The Neumann gap of a polyomino of 22 squares

· A B · · · ·
· C D · · · ·
· · E F · G H
I J K L M N ·
· O P Q R S ·
· T U V · · ·

With ∂ψ/∂n = 0 on the boundary of these 22 unit squares, the continuum −∇² has λ₁ = 0. Bound λ₂. Where does the comparison with a graph lose?

Bounds are rounded outwards (lower ones down, upper ones up). Widths come from the printed bounds.

Let m be the mean of ψ on a square. Over adjacent pairs, Σ(m − m′)² ≤ ∫|∇ψ|², and the variance within the squares is at most ∫|∇ψ|²/π². Adding the variances between and within them gives 1/λ₂ ≤ 1/a + 1/π², where a is the gap of the squares' graph Laplacian.

Dropping AC, EK, OP, PQ, QR, RS, TU and UV leaves a tree. Join every pair of squares by its path. By Cauchy–Schwarz, 22/a is at most the largest total length of the paths through one link.

link | smaller side | sizes | each side's summed distances to it | total length
KL | IJKOPTU | 7, 15 | 11, 37 | 7×15 + 15×11 + 7×37 = 529
FL | ABCDEF | 6, 16 | 13, 36 | 6×16 + 16×13 + 6×36 = 520
EF | ABCDE | 5, 17 | 8, 52 | 5×17 + 17×8 + 5×52 = 481
LM | GHMNRS | 6, 16 | 9, 40 | 6×16 + 16×9 + 6×40 = 480
DE | ABCD | 4, 18 | 4, 69 | 4×18 + 18×4 + 4×69 = 420
MN | GHNS | 4, 18 | 4, 57 | 4×18 + 18×4 + 4×57 = 372
JK | IJOT | 4, 18 | 4, 55 | 4×18 + 18×4 + 4×55 = 364
BD | AB | 2, 20 | 1, 88 | 2×20 + 20×1 + 2×88 = 236
GN | GH | 2, 20 | 1, 76 | 2×20 + 20×1 + 2×76 = 212
JO | OT | 2, 20 | 1, 74 | 2×20 + 20×1 + 2×74 = 208
KP | PU | 2, 20 | 1, 60 | 2×20 + 20×1 + 2×60 = 180
LQ | QV | 2, 20 | 1, 52 | 2×20 + 20×1 + 2×52 = 164
AB | A | 1, 21 | 0, 108 | 21 + 108 = 129
GH | H | 1, 21 | 0, 96 | 21 + 96 = 117
OT | T | 1, 21 | 0, 94 | 21 + 94 = 115
CD | C | 1, 21 | 0, 90 | 21 + 90 = 111
PU | U | 1, 21 | 0, 80 | 21 + 80 = 101
NS | S | 1, 21 | 0, 78 | 21 + 78 = 99
IJ | I | 1, 21 | 0, 76 | 21 + 76 = 97
QV | V | 1, 21 | 0, 72 | 21 + 72 = 93
MR | R | 1, 21 | 0, 64 | 21 + 64 = 85

So a ≥ 22/529 and λ₂ ≥ 0.0414. The full Laplacian has the diagonal (2, 2, 2, 3, 3, 2, 2, 1, 1, 3, 4, 4, 3, 3, 3, 4, 4, 3, 2, 2, 3, 2). With 0.123 taken off it, the pivots are 1.88, 1.34, 1.13, 0.412, 0.452, −0.336, 1.88, 0.344, 0.877, 1.74, 15.7, 4.86, 2.67, 1.15, 2.27, 3.30, 3.40, 2.03, 0.110, 1.37, 1.56, 0.100. Only F's is negative, so a > 0.123 and λ₂ ≥ 0.121. From above, try a bilinear ψ with these corner values:

  ·  24  24  24   ·   ·   ·   ·
  ·  23  22  21   ·   ·   ·   ·
  ·  22  16  10   4 −17 −17 −18
  0   0   3   3  −2 −13 −16 −19
  0   0  −1  −2  −6 −10 −13   ·
  ·  −2  −3  −4  −6 −10 −12   ·
  ·  −3  −4  −5  −5   ·   ·   ·

Summed from A to V, ∫|∇ψ|² = (16 + 40 + 172 + 532 + 690 + 436 + 60 + 28 + 0 + 46 + 124 + 244 + 388 + 108 + 30 + 30 + 64 + 96 + 40 + 12 + 12 + 10)/6 = 1589/3, ∫ψ² = (19468 + 18652 + 15580 + 10972 + 2640 + 724 + 8958 + 11038 + 0 + 28 + 82 + 232 + 2344 + 6138 + 96 + 240 + 760 + 2352 + 4576 + 330 + 582 + 904)/36 = 26674/9 and ∫ψ = 3/2. Without its mean, ψ gives λ₂ ≤ 0.179. On triangles of diameter h, Crouzeix–Raviart elements with Liu's correction, and conforming linear ones, give these lower and upper bounds:

h | edges | lower | upper | width/upper | time
1 | 147 | 0.138 | 0.181 | 24% | 10 ms
1/2 | 558 | 0.148 | 0.166 | 11% | 20 ms
1/4 | 2172 | 0.1533 | 0.1600 | 4.2% | 50 ms
1/8 | 8568 | 0.1552 | 0.1579 | 1.7% | 0.4 s (also bounding λ₃ to λ₆)

Test each step on an accurate normalized trial state, of energy 0.1565 (uncertified). Its Σ(m − m′)² is 0.124, which is 79% of that energy. Its means carry 98.8% of the norm, and their Rayleigh quotient on the graph is 0.126, against a ≈ 0.124. The largest jumps in m are 0.18 at DE, 0.13 at EK, 0.11 at LM and 0.097 at FL.